A dilute two-dimensional Bose gas with a hard core and three repulsive steps

Spinless bosons fill the plane, with ħ = mass = 1 and a pair potential v(r) that is infinite for r < 0.1, 36 up to r = 0.6, 16 up to r = 0.9, 4 up to r = 1 and 0 beyond. We bound the ground-state energy per particle, e, in the thermodynamic limit, at the densities n = 0.00002, n = 2×10⁻⁷, n = 2×10⁻²¹ and n = 5×10⁻³⁵.

Bounds on e are rounded outwards (lower ones down, upper ones up), and the gaps between them come from the printed numbers. Each k² is rounded down.

Solve ∇²f = vf outwards, with I₀(κr) and K₀(κr), κ = √v: κ = 6 gives f′/f = 5.113 at r = 0.6, κ = 4 gives f′/f = 3.547 at r = 0.9 and κ = 2 gives f′/f = 2.681 at r = 1. Matching ln(r/a) gives the scattering length a = exp(−1/2.681) = 0.6887. Energies marked * are in units of the dilute limit, 2πn/|ln na²|.

Dyson's lemma. If −∇²f + vf = k²f has f > 0 and f′ ≥ 0 up to R, then integrating along rays in the other particles' Voronoi cells gives H ≥ k²X/2, where X counts the particles with a neighbour within R. The others form a packing, so their share is at most 2/(√3 nR²) (Thue), and e ≥ k²(1 − share)/2.

From above, take such an f with f′(b) just above 0, scaled to 1 from b on. Its product over pairs has e = (n/2)∫g(v − ½∇²ln f) (Jackson–Feenberg). The bracket is nonnegative, and as f ≤ 1 the pair distribution obeys g ≤ f²/(1 − h)², with h = n∫(1 − f²). So e ≤ e₂/(1 − h)², where e₂ = (n/2)∫(f′² + vf²).

Quantity | n = 0.00002 | n = 2×10⁻⁷ | n = 2×10⁻²¹ | n = 5×10⁻³⁵
na² | 9.49×10⁻⁶ | 9.49×10⁻⁸ | 9.49×10⁻²² | 2.37×10⁻³⁵
R | 320 | 3400 | 3.4×10¹⁰ | 2.1×10¹⁷
k² | 0.0000036 | 2.22×10⁻⁸ | 7.24×10⁻²³ | 1.14×10⁻³⁶
packed share | 0.564 | 0.49944 | 0.499 | 0.52367
e* ≥ | 0.0722 | 0.0714 | 0.0698 | 0.0689
b | 100 | 1000 | 8×10⁹ | 6×10¹⁶
h | 0.06547 | 0.0444 | 0.00878 | 0.00730
e₂* | 1.21509 | 1.1466 | 1.0554 | 1.0285
e* ≤ | 1.3914 | 1.2557 | 1.0742 | 1.0437

Cells (Lieb–Yngvason). In Neumann cells of side ℓ, keep a share η of the kinetic energy, with gap Δ = ηπ²/(2ℓ²), and turn the rest into UX, with U = (1 − η)k²/2. In the constant state |0⟩ of p particles, let q be the chance that a pair is within R, and q₀ ≤ 1 its value without walls. Then ⟨X⟩ ≥ x = p(q/q₀)(1 − (1 − q₀)^(p−1)), and counting pairs gives ⟨X²⟩/⟨X⟩ ≤ w = min(p, p(p − 1)q[2 + (p − 2)(4q₀ + (p − 3)q)]/x). Since X ≥ X|0⟩⟨0|X/⟨X⟩, the cell's energy Eₚ is at least the smaller root of E² − (Δ + Uw)E + ΔUx, and E₁ = 0. If Eₚ ≥ μp − c up to a p at which Eₚ ≥ μp, superadditivity extends that to all p, and e ≥ μ − c/(nℓ²). The tables show a few p, and their x, w and Eₚ* use unrounded inputs.

n = 0.00002: ℓ = 310, R = 100, k² = 0.0000469 and η = 0.62 give Δ* = 2.93, U* = 0.820 and q = 0.2428. Take μ* = 0.243897.
p | 2 | 3 | 5
x | 0.4856 | 1.219 | 2.951
w | 2.000 | 3.000 | 5.000
Eₚ* | 0.271465 | 0.613035 | 1.22079
Eₚ* − μ*p | −0.216329 | −0.118656 | 0.001305
The worst of all p ≤ 5 is p = 1, so e* ≥ 0.243897 − 0.243897/1.922, which certifies 0.116.

n = 2×10⁻⁷: ℓ = 3300, R = 1000, k² = 3.05×10⁻⁷ and η = 0.59 give Δ* = 3.44, U* = 0.805 and q = 0.2185. Take μ* = 0.2535.
p | 2 | 4 | 6
x | 0.4370 | 1.938 | 3.716
w | 2.000 | 4.000 | 6.000
Eₚ* | 0.2521 | 0.9379 | 1.525
Eₚ* − μ*p | −0.2549 | −0.0761 | 0.004
The worst of all p ≤ 6 is p = 2, so e* ≥ 0.2535 − 0.2549/2.178, which certifies 0.136.

n = 2×10⁻²¹: ℓ = 3.2×10¹⁰, R = 10¹⁰, k² = 8.82×10⁻²² and η = 0.32 give Δ* = 5.94, U* = 1.16 and q = 0.2302. Take μ* = 0.4160.
p | 2 | 4 | 6
x | 0.4604 | 2.001 | 3.781
w | 2.000 | 4.000 | 6.000
Eₚ* | 0.4025 | 1.519 | 2.502
Eₚ* − μ*p | −0.4295 | −0.145 | 0.006
The worst of all p ≤ 6 is p = 2, so e* ≥ 0.4160 − 0.4295/2.048, which certifies 0.206.

n = 5×10⁻³⁵: ℓ = 2×10¹⁷, R = 6.8×10¹⁶, k² = 1.12×10⁻³⁵ and η = 0.23 give Δ* = 7.20, U* = 1.09 and q = 0.2650. Take μ* = 0.4695.
p | 2 | 4 | 6
x | 0.5301 | 2.165 | 3.920
w | 2.000 | 4.000 | 6.000
Eₚ* | 0.4682 | 1.733 | 2.823
Eₚ* − μ*p | −0.4708 | −0.145 | 0.006
The worst of all p ≤ 6 is p = 2, so e* ≥ 0.4695 − 0.4708/2, which certifies 0.234.

Result | n = 0.00002 | n = 2×10⁻⁷ | n = 2×10⁻²¹ | n = 5×10⁻³⁵
e* ≥, cells reoptimized for Temple's Ux(Δ − Uw)/(Δ − Ux) | 0.0838 | 0.102 | 0.180 | 0.213
best gap/upper bound | 92% | 89% | 81% | 78%